Critical couplings of the finite-range well (1 − r)(1 + 4r), from Birman–Schwinger traces

In the continuum in three dimensions, H = −∇² − g v(r) (ħ = 1, mass ½), with v(r) = (1 − r)(1 + 4r) for r < 1 and v = 0 beyond. Bound states with ℓ = 0 appear at couplings g₁ < g₂ < …. Bound the first two from the sums Tₙ = Σⱼ gⱼ⁻ⁿ, then repeat for ℓ = 1 and for ℓ = 2.

Bounds are rounded outwards (lower ones down, upper ones up). Percentages come from the printed numbers.

At zero energy the radial function is f, with f″ + 2f′/r = −g v f and f(0) = 1. It joins 1/r at r = 1 when the Jost function D(g) = f(1) + f′(1) vanishes. In f = Σ(−g)ⁿfₙ, with f₀ = 1, the step from v fₙ to fₙ₊₁ turns r^p into r^(p+2)/((p + 2)(p + 3)). With D = Σ(−g)ⁿdₙ, so that dₙ₊₁ = ∫₀¹ r v fₙ dr:

v f₀ = 1 + 3r − 4r²
f₁ = r²/6 + r³/4 − r⁴/5
d₁ = 1/2 + 1 − 1 = 1/2 = 0.5
v f₁ = r²/6 + 3r³/4 − 7r⁴/60 − 8r⁵/5 + 4r⁶/5
f₂ = r⁴/120 + r⁵/40 − r⁶/360 − r⁷/35 + r⁸/90
d₂ = 1/24 + 3/20 − 7/360 − 8/35 + 1/10 = 11/252 ≈ 0.04365079
v f₂ = r⁴/120 + r⁵/20 + 7r⁶/180 − 23r⁷/168 − 4r⁸/63 + 31r⁹/210 − 2r¹⁰/45
f₃ = r⁶/5040 + r⁷/1120 + 7r⁸/12960 − 23r⁹/15120 − 2r¹⁰/3465 + 31r¹¹/27720 − r¹²/3510
d₃ = 1/720 + 1/140 + 7/1440 − 23/1512 − 2/315 + 31/2310 − 1/270 = 103/66528 ≈ 0.001548220
v f₃ = r⁶/5040 + r⁷/672 + 11r⁸/4536 − r⁹/288 − 3643r¹⁰/498960 + 13r¹¹/2376 + 1163r¹²/216216 − 16r¹³/3003 + 2r¹⁴/1755
f₄ = r⁸/362880 + r⁹/60480 + r¹⁰/45360 − r¹¹/38016 − 3643r¹²/77837760 + r¹³/33264 + 1163r¹⁴/45405360 − r¹⁵/45045 + r¹⁶/238680
d₄ = 2939/99066240 ≈ 0.00002966702

Decimals are shown rounded, and later steps use unrounded values. D is the determinant Π(1 − g/gⱼ) of a positive kernel, so T₁ = d₁, T₂ = d₁T₁ − 2d₂, and so on by Newton's identities:

T₂ = 1/4 − 11/126 = 41/252 ≈ 0.1626984
T₃ = 41/504 − 11/504 + 103/22176 = 1423/22176 ≈ 0.06416847
T₄ = 1423/44352 − 451/63504 + 103/133056 − 2939/24766560 = 997793/38918880 ≈ 0.02563776

Positivity means Tₙ^(−1/n) < g₁ < Tₙ₋₁/Tₙ. By Bonferroni's inequalities, the first zero of D cut off at order n is a lower bound for odd n and an upper one for even n. A validated node count gives 2.499195 < g₁ < 2.499196, and brackets give each printed bound's relative error, from the middle of that interval.

n | Tₙ^(−1/n) | Tₙ₋₁/Tₙ | zero at order n
1 | 2.00 (20%) | none | 2.00 (20%)
2 | 2.479 (0.81%) | 3.08 (23%) | 2.583 (3.4%)
3 | 2.4978 (0.056%) | 2.536 (1.5%) | 2.4955 (0.15%)
4 | 2.49907 (0.0050%) | 2.5029 (0.15%) | 2.49931 (0.0046%)

Four traces also define a 2×2 Ritz problem, (T₁ − gT₂)(T₃ − gT₄) = (T₂ − gT₃)², or g² − 44.35472g + 104.6689 = 0. Its roots G₁ ≈ 2.500815 and G₂ ≈ 41.854 give g₁ ≤ 2.5009, 2.2 times closer than T₃/T₄, and g₂ ≤ 41.9. Taking G₂⁻⁴ ≈ 3.26×10⁻⁷ out of T₄ raises that trace's bound from 2.499078 to g₁ ≥ 2.499086, which removes 6.8% of its error. Taking G₁⁻² ≈ 0.159896 out of T₂ gives g₂ ≥ 18.8, which is 13% below the node count's g₂ ≈ 21.493.

For ℓ = 1, the divisor is (p + 2)(p + 5) and D = f(1) + f′(1)/3:
v f₀ = 1 + 3r − 4r²
f₁ = r²/10 + r³/6 − r⁴/7
d₁ = 1/6 + 1/3 − 1/3 = 1/6 ≈ 0.1666667
v f₁ = r²/10 + 7r³/15 − 3r⁴/70 − 23r⁵/21 + 4r⁶/7
f₂ = r⁴/280 + 7r⁵/600 − r⁶/1260 − 23r⁷/1470 + r⁸/154
d₂ = 1/120 + 7/225 − 1/420 − 23/441 + 1/42 = 769/88200 ≈ 0.008718821
v f₂ = r⁴/280 + 47r⁵/2100 + 251r⁶/12600 − 317r⁷/4900 − 904r⁸/24255 + 1327r⁹/16170 − 2r¹⁰/77
f₃ = r⁶/15120 + 47r⁷/147000 + 251r⁸/1108800 − 317r⁹/529200 − 452r¹⁰/1576575 + 1327r¹¹/2490180 − r¹²/6930
d₃ = 56633/256132800 ≈ 0.0002211080
d₄ ≈ 3.301525×10⁻⁶
T₂ = 1/36 − 769/44100 = 38/3675 ≈ 0.01034014
T₃ = 19/11025 − 769/529200 + 56633/85377600 = 239111/256132800 ≈ 0.0009335431
T₄ ≈ 0.00015559051 − 0.00009015379 + 0.00003685133 − 0.00001320610 ≈ 0.00008908195
Then g² − 104.6829g + 980.9605 = 0, so 10.293 ≤ g₁ ≤ 10.405 and, from T₂, 30.1 ≤ g₂ ≤ 94.3.

For ℓ = 2, the divisor is (p + 2)(p + 7) and D = f(1) + f′(1)/5:
v f₀ = 1 + 3r − 4r²
f₁ = r²/14 + r³/8 − r⁴/9
d₁ = 1/10 + 1/5 − 1/5 = 1/10 = 0.1
v f₁ = r²/14 + 19r³/56 − 11r⁴/504 − 5r⁵/6 + 4r⁶/9
f₂ = r⁴/504 + 19r⁵/2800 − r⁶/3024 − 5r⁷/504 + r⁸/234
d₂ = 1/280 + 19/1400 − 11/15120 − 1/42 + 1/90 = 281/75600 ≈ 0.003716931
v f₂ = r⁴/504 + 107r⁵/8400 + 457r⁶/37800 − 137r⁷/3600 − 475r⁸/19656 + 43r⁹/819 − 2r¹⁰/117
f₃ = r⁶/33264 + 107r⁷/705600 + 457r⁸/3931200 − 137r⁹/453600 − 19r¹⁰/117936 + 43r¹¹/144144 − r¹²/11934
d₃ = 25511/349272000 ≈ 0.00007304050
d₄ ≈ 8.904385×10⁻⁷
T₂ = 1/100 − 281/37800 = 97/37800 ≈ 0.002566138
T₃ = 97/378000 − 281/756000 + 25511/116424000 = 12113/116424000 ≈ 0.0001040421
T₄ ≈ 0.000010404212 − 9.538157×10⁻⁶ + 7.304050×10⁻⁶ − 3.561754×10⁻⁶ ≈ 4.608351×10⁻⁶
Then g² − 193.6746g + 3815.720 = 0, so 21.58 ≤ g₁ ≤ 22.27 and, from T₂, 42.7 ≤ g₂ ≤ 172.

In these two cases node counts give g₁ ≈ 10.308 and 21.699, and g₂ ≈ 37.914 and 57.711, so g₂/g₁ goes from 8.60 to 3.68 and 2.66. Bargmann's 1/T₁ now falls short of g₁ by 42% and 54%, and T₂^(−1/2) by 4.6% and 9.0%. These intervals don't order the second ℓ = 0 level and the first ℓ = 2 level, which the node count puts at g ≈ 21.493 and 21.699.